Sums of squares for the cluster chain in a symmetry-breaking field

Each site n ∈ ℤ has a spin ½, with Pauli matrices Xₙ, Yₙ, Zₙ, and

H = Σₙ [−XₙZₙ₊₁Xₙ₊₂ − Xₙ − Zₙ].

Bound the ground-state energy per site, e, by writing H as a constant plus squares.

Bounds are rounded outwards (lower ones down, upper ones up). Gaps come from the printed numbers.

Term by term, e ≥ −3. Anticommuting terms do better: (−X₁Z₂X₃ − X₂)² = 2, which leaves −Z₁, so e ≥ −1 − √2 ≥ −2.415.

A square A†A has a nonnegative mean, and a Pauli string's lies in [−1, 1]. Write ≃ for equality once summed over translates.
A = 2 − 2Z₃ − X₁Z₂X₃ has A†A = 9 − 8Z₃ − 4X₁Z₂X₃ ≃ 9 − 8Z₁ − 4X₁Z₂X₃.
B = 2 − 2X₂ − X₁Z₂X₃ has B†B = 9 − 8X₂ − 4X₁Z₂X₃ ≃ 9 − 8X₁ − 4X₁Z₂X₃.
The summand of H is then ≃ 0.125 A†A + 0.125 B†B − 2.25, so e ≥ −2.25.

A better choice:
C = 4X₁X₂ + 2iY₁X₂ + 5iY₂X₃ − Y₂Y₃ − 2Z₂X₃ has C†C = 50 − 16Z₁ − 20X₂ − 10Z₃ + 4X₂Z₃ − 40X₁Z₂X₃ + 8Y₁Y₂X₃ − 4Y₁Z₂Y₃ ≃ 50 − 20X₁ − 26Z₁ + 4X₁Z₂ − 40X₁Z₂X₃ + 8Y₁Y₂X₃ − 4Y₁Z₂Y₃.
D = 2Y₁X₂ + 7iY₁Y₂ − 5Y₁Z₂ − 4iZ₁X₂ has D†D = 94 + 16X₁ − 70X₂ − 28Z₂ − 56X₁Z₂ ≃ 94 − 54X₁ − 28Z₁ − 56X₁Z₂.
E = 2X₄ − iY₁X₂ + 3iY₂X₃ − 5Y₂Y₃ − 4iY₂Z₃ has E†E = 55 − 40X₃ − 30Z₃ + 10Y₁Z₂Y₃ − 20Y₂Y₃X₄ ≃ 55 − 40X₁ − 30Z₁ − 20Y₁Y₂X₃ + 10Y₁Z₂Y₃.
The summand of H is then ≃ 0.025 C†C + 0.0018 D†D + 0.01 E†E − 1.9692 − 0.0028 X₁ + 0.0004 Z₁ + 0.0008 X₁Z₂, so e ≥ −1.9692 − 0.0028 − 0.0004 − 0.0008 = −1.9732.

A better choice:
F = 7X₁X₂ + 3iY₁X₂ + 8iY₂X₃ − 2Y₂Y₃ − 4Z₂X₃ has F†F = 142 − 42Z₁ − 64X₂ − 32Z₃ + 16X₂Z₃ − 112X₁Z₂X₃ + 24Y₁Y₂X₃ − 12Y₁Z₂Y₃ ≃ 142 − 64X₁ − 74Z₁ + 16X₁Z₂ − 112X₁Z₂X₃ + 24Y₁Y₂X₃ − 12Y₁Z₂Y₃.
G = 6 + 2X₄ − 4iY₁X₂ − 3X₂Z₃ + 9iY₂X₃ − 8Y₂Y₃ − 7iY₂Z₃ − 6Z₂X₃ has G†G = 295 − 108X₂ − 42Z₂ − 112X₃ − 144Z₃ + 24X₄ + 60X₂Z₃ − 60Y₂Y₃ − 24Z₂X₃ − 48Y₁Y₂X₃ + 64Y₁Z₂Y₃ − 12X₂Z₃X₄ − 32Y₂Y₃X₄ − 24Z₂X₃X₄ ≃ 295 − 196X₁ − 186Z₁ + 60X₁Z₂ − 60Y₁Y₂ − 24Z₁X₂ − 12X₁Z₂X₃ − 80Y₁Y₂X₃ + 64Y₁Z₂Y₃ − 24Z₁X₂X₃.
J = 5X₃ + 5iX₁Y₂ − 7X₁Z₂ − 5Y₁Y₂ − 5iY₁Z₂ + 3Z₁X₂ has J†J = 158 − 120Z₁ − 120X₂ − 30X₁Z₂ − 42Y₁Y₂ + 120Z₁X₂ − 70X₁Z₂X₃ − 50Y₁Y₂X₃ + 30Z₁X₂X₃ ≃ 158 − 120X₁ − 120Z₁ − 30X₁Z₂ − 42Y₁Y₂ + 120Z₁X₂ − 70X₁Z₂X₃ − 50Y₁Y₂X₃ + 30Z₁X₂X₃.
K = 7 + X₃ + 3iX₁Y₂ − 9X₁Z₂ + 5Y₁Y₂ − 6Z₁X₂ has K†K = 201 + 30Z₁ − 54X₂ + 14X₃ − 186X₁Z₂ + 178Y₁Y₂ − 174Z₁X₂ − 18X₁Z₂X₃ + 10Y₁Y₂X₃ − 12Z₁X₂X₃ ≃ 201 − 40X₁ + 30Z₁ − 186X₁Z₂ + 178Y₁Y₂ − 174Z₁X₂ − 18X₁Z₂X₃ + 10Y₁Y₂X₃ − 12Z₁X₂X₃.
The summand of H is then ≃ 0.0077 F†F + 0.00146 G†G + 0.00153 J†J + 0.00085 K†K − 1.93669 − 0.00344 X₁ − 0.00054 Z₁ − 0.0068 X₁Z₂ + 0.00056 Y₁Y₂ − 0.00066 Z₁X₂ + 0.00232 X₁Z₂X₃ − 0.00104 Y₁Z₂Y₃ − 0.00066 Z₁X₂X₃, so e ≥ −1.95271, after subtracting the sizes of the leftover strings.

Matrix-product states of bond dimension χ give e ≤ −1.89428 (χ = 2), −1.894858 (χ = 4) and −1.894859 (χ = 8 to 32). From its unrounded means, the best has ⟨F†F⟩ = 2.513, ⟨G†G⟩ = 12.64, ⟨J†J⟩ = 3.4 and ⟨K†K⟩ = 5.3. With their weights these contribute 0.0194 + 0.0185 + 0.0052 + 0.0045 = 0.0476 to its excess of about 0.0579 over −1.95271, and the leftover strings the rest. The best product state found has −1.786548, which puts the correlation energy at about 0.108311. Gaps to −1.894859 below are fractions of that.

A semidefinite program finds the best squares built from all strings, of limited length, in a window of sites, with leftover terms of H bounded by their size:

most factors | most sites spanned | window | strings | e ≥ | gap | time
1 | 1 | 4 | 13 | −2.415 | 480% | 0.01 s
1 | 1 | 12 | 37 | −2.415 | 480% | 0.02 s
2 | 2 | 4 | 40 | −1.906 | 10% | 0.02 s
2 | 2 | 10 | 112 | −1.89550 | 0.59% | 0.3 s
2 | 3 | 6 | 100 | −1.89575 | 0.82% | 0.2 s
3 | 3 | 4 | 112 | −1.906 | 10% | 0.1 s
3 | 3 | 6 | 208 | −1.89574 | 0.81% | 2 s
2 | 3 | 10 | 184 | −1.894935 | 0.070% | 2 s

So −1.894935 ≤ e ≤ −1.894859. The lower bound comes from the row (2, 3, 10), by a separate certificate that is not printed. The row (2, 2, 10) falls from −1.89550 to −1.8968 when the squares may not use YₙXₙ₊₁ anywhere, −1.8968 without XₙYₙ₊₁, −1.8964 without Xₙ, −1.8962 without XₙXₙ₊₁, −1.8961 without Yₙ, −1.89580 without XₙZₙ₊₁, −1.89580 without ZₙXₙ₊₁ and −1.89567 without Zₙ. Other strings, which it uses no more than these, were not tested.

uncertified mean | best row's optimum | trial state
XₙZₙ₊₁Xₙ₊₂ | 0.585 | 0.585
Xₙ | 0.725 | 0.726
Zₙ | 0.585 | 0.585
XₙZₙ₊₁ | 0.564 | 0.564
YₙYₙ₊₁ | 0.177 | 0.178
ZₙXₙ₊₁ | 0.564 | 0.564
YₙYₙ₊₁Xₙ₊₂ | 0.216 | 0.216
YₙZₙ₊₁Yₙ₊₂ | −0.124 | −0.123
ZₙXₙ₊₁Xₙ₊₂ | 0.369 | 0.369